A moment bootstrap for the ionic Hubbard model on the strained honeycomb lattice at n = 3/2

Spin-½ electrons move on an infinite two-dimensional lattice with sites A and B in each cell. Each cell's bonds, with the far end's cell offset in brackets, are of two types:
  α (zigzag chains): B–A(1,0), B–A(0,1), with t = 1
  β (between chains): A–B, with t = 2
Each site has three bonds.

  H = −Σ_bonds t T_ij + Σ_sites [U d_i + ε n_i],

with T_ij = Σ_σ (c†_iσ c_jσ + h.c.), n_i = n_i↑ + n_i↓ and d_i = n_i↑ n_i↓. Here U = 10; ε = 1 on A; ε = −1 on B. There are n = 3/2 electrons per site, or 3 per cell, and e is the ground-state energy per site. Which families of operators raise the lower bound on e most?

Bounds on e are rounded outwards (lower ones down, upper ones up). Gaps and percentages come from the rounded bounds.

For any operators O_a, the matrix ⟨O_a† O_b⟩ is positive semidefinite. The expectation values (moments) of a ground state averaged over the symmetries of H obey this. So the least energy of all symmetric moments that do, and that have the given density, is a lower bound, which a sum of squares certifies. Sites are named by position, so B10 is site B of cell (1,0). The equations of motion
  [c↑(A11), H] = −[c↑(B01) + c↑(B10)] + c↑(A11) + 10 n↓(A11) c↑(A11) − 2 c↑(B11),
  [c↑(B00), H] = −2 c↑(A00) − [c↑(B00) + c↑(A01) + c↑(A10)] + 10 n↓(B00) c↑(B00)
suggest which O to try.

Positive density matrices on single bonds, kept throughout, give e ≥ 2.9384. At that optimum the amplitudes g = ⟨c†_i↑ c_j↑⟩ around site A have Σg² = 3 × 0.2425² ≈ 0.176, within Pauli's limit ⟨n↑⟩(1 − ⟨n↑⟩) = 0.689 × 0.311 ≈ 0.214. Operators are taken from windows: those of radius 0 to 2, counted in bonds, around the sites B00 A01 hold 2, 6 and 14 sites. Taking as O every c_i and c†_i in the largest window gives 3.3259. That optimum has Σg² = 2 × 0.163² + 0.218² ≈ 0.101. The site is empty, spin up, spin down or doubly occupied with probabilities 0, 0.324, 0.324 and 0.352, for which Cauchy–Schwarz allows 0.324(√0 + √0.352)² ≈ 0.114. Adding b_iσ = (2n_i,−σ − 1)c_iσ gives 3.4585. With windows of radius 0, 1 and 2 this bound is 2.9384, 3.3930 and 3.4585.

Upper bounds come from trial states. Uncorrelated sites, filled at random so as to minimize just the on-site terms, have energy 4.5. A Hartree–Fock state in a doubled cell (local spins up to 0.36, hardly any net spin) gives e ≤ 3.7187. Separate strips holding 8/9 of the bonds, in matrix-product states of bond dimension 120, give e ≤ 3.6995. A gap is the distance from a lower bound to 3.6995, relative to the energy 4.5 − 3.6995 = 0.8005 gained over the uncorrelated sites.

Each round now tries every remaining family and keeps the best. One-site operators fill the window of radius 2, and the others that of radius 1, which has 5 bonds. Here a pair i, j is a bond; a triple i, j, k is any three connected sites; l is two bonds from i; ñ_i = n_i − 1; S is the spin. Adjoints and all spin components are included. The 3-site ρ is the density matrix of the sites A00 B00 A01, B00 A01 B01, B00 A01 A10 and B01 B10 A11. A ground state also has ⟨[H, O]⟩ = 0, which is tried for number-conserving O of low degree whose equation needs no new moments. Trials above a size limit were skipped. Each entry is the rise of the rounded lower bound, in percent of the distance 0.2410 from 3.4585 to the upper bound, and 0 stands for anything under 0.05.
family | new moments at first | round 1 | round 2 | round 3 | round 4 | round 5
{n_i, n_i², S_i, c†_i c_j} | 229 | 2.7 | 0 | 0.1 | not tried | not tried
{c_i c_i, c_i c_j} | 69 | 0 | 0 | 0 | 0 | 0
ñ_i c_j | 152 | 27.9 | 0.8 | 1.5 | kept | kept
S_i c_j | 168 | 39.6 | kept | kept | kept | kept
c†_i c_j c_j | 150 | 0.5 | 0.7 | 0.8 | not tried | not tried
ñ_i b_j | 152 | 22.4 | 0.5 | 0.6 | not tried | not tried
c†_i c_j c_k | 809 | 9.2 | 2.4 | kept | kept | kept
c_i c_l | 34 | 0 | 0 | 0.2 | 0 | 0
S_i c_l | 262 | 3.6 | 1.7 | not tried | not tried | not tried
3-site ρ | 242 | 9.9 | 1.1 | 0.6 | 0.1 | 0.1
⟨[H, O]⟩ = 0 | 0 | 1.3 | 0.1 | 0.3 | 0.5 | kept
Most of what ñ_i c_j offered in round 1 is also supplied by S_i c_j. Most of what ñ_i b_j offered in round 1 is also supplied by S_i c_j.

In the ladder each row adds to those above it. The last columns are some uncertified means at one optimum. Sums and limits use their unrounded values.
added | moments | largest matrix | seconds for this solve alone | lower bound | gap | d_i on A | d_i on B | T_ij on α | T_ij on β | S_i·S_j on α | Σg² | its Cauchy–Schwarz limit
bonds only | 24 | 4 | <0.1 | 2.9384 | 95% | 0.379 | 0.621 | 0.970 | 0.970 | 0.000 | 0.176 | 0.118
c_i | 47 | 14 | <0.1 | 3.3259 | 47% | 0.352 | 0.648 | 0.654 | 0.872 | −0.024 | 0.101 | 0.114
b_i | 112 | 28 | <0.1 | 3.4585 | 30% | 0.369 | 0.633 | 0.539 | 0.882 | −0.103 | 0.085 | 0.134
S_i c_j | 280 | 38 | <0.1 | 3.5539 | 18% | 0.355 | 0.658 | 0.542 | 0.817 | −0.013 | 0.079 | 0.151
c†_i c_j c_k | 1241 | 74 | 2 | 3.5596 | 17% | 0.354 | 0.660 | 0.539 | 0.818 | −0.032 | 0.078 | 0.152
ñ_i c_j | 1451 | 84 | 2 | 3.5631 | 17% | 0.353 | 0.661 | 0.536 | 0.817 | −0.031 | 0.078 | 0.152
⟨[H, O]⟩ = 0 | 1451 | 84 | 3 | 3.5642 | 17% | 0.356 | 0.660 | 0.540 | 0.820 | −0.030 | 0.079 | 0.154
3-site ρ | 1569 | 84 | 4 | 3.5645 | 17% | 0.356 | 0.660 | 0.541 | 0.821 | −0.031 | 0.079 | 0.154

From the bound 3.5645 after round 5, leaving out c_i costs 0.0627; b_i costs 0.0553; S_i c_j costs 0.0083; c†_i c_j c_k costs 0.0060; ñ_i c_j costs 0.0023; ⟨[H, O]⟩ = 0 costs 0.0011; 3-site ρ costs 0.0003.

The gap 0.1350 of the best bound splits among the terms of H by the difference of their uncertified means:
term | coefficient per site | mean in the bound | in the best trial state | part of the gap
d_i on A | 5 | 0.35577 | 0.30938 | −0.2320
n_i on A | 0.5 | 1.34548 | 1.30280 | −0.0213
d_i on B | 5 | 0.66027 | 0.70215 | 0.2094
n_i on B | −0.5 | 1.65452 | 1.69720 | −0.0213
T_ij on α bonds | −1 | 0.54050 | 0.33299 | 0.2075
T_ij on β bonds | −1 | 0.82064 | 0.82801 | −0.0074
These approximate parts add up to 0.1349.

Result: 3.5645 ≤ e ≤ 3.6995, a gap of 17%. The best mean-field energy found, 3.7187, is too high by 0.0192 to 0.1542.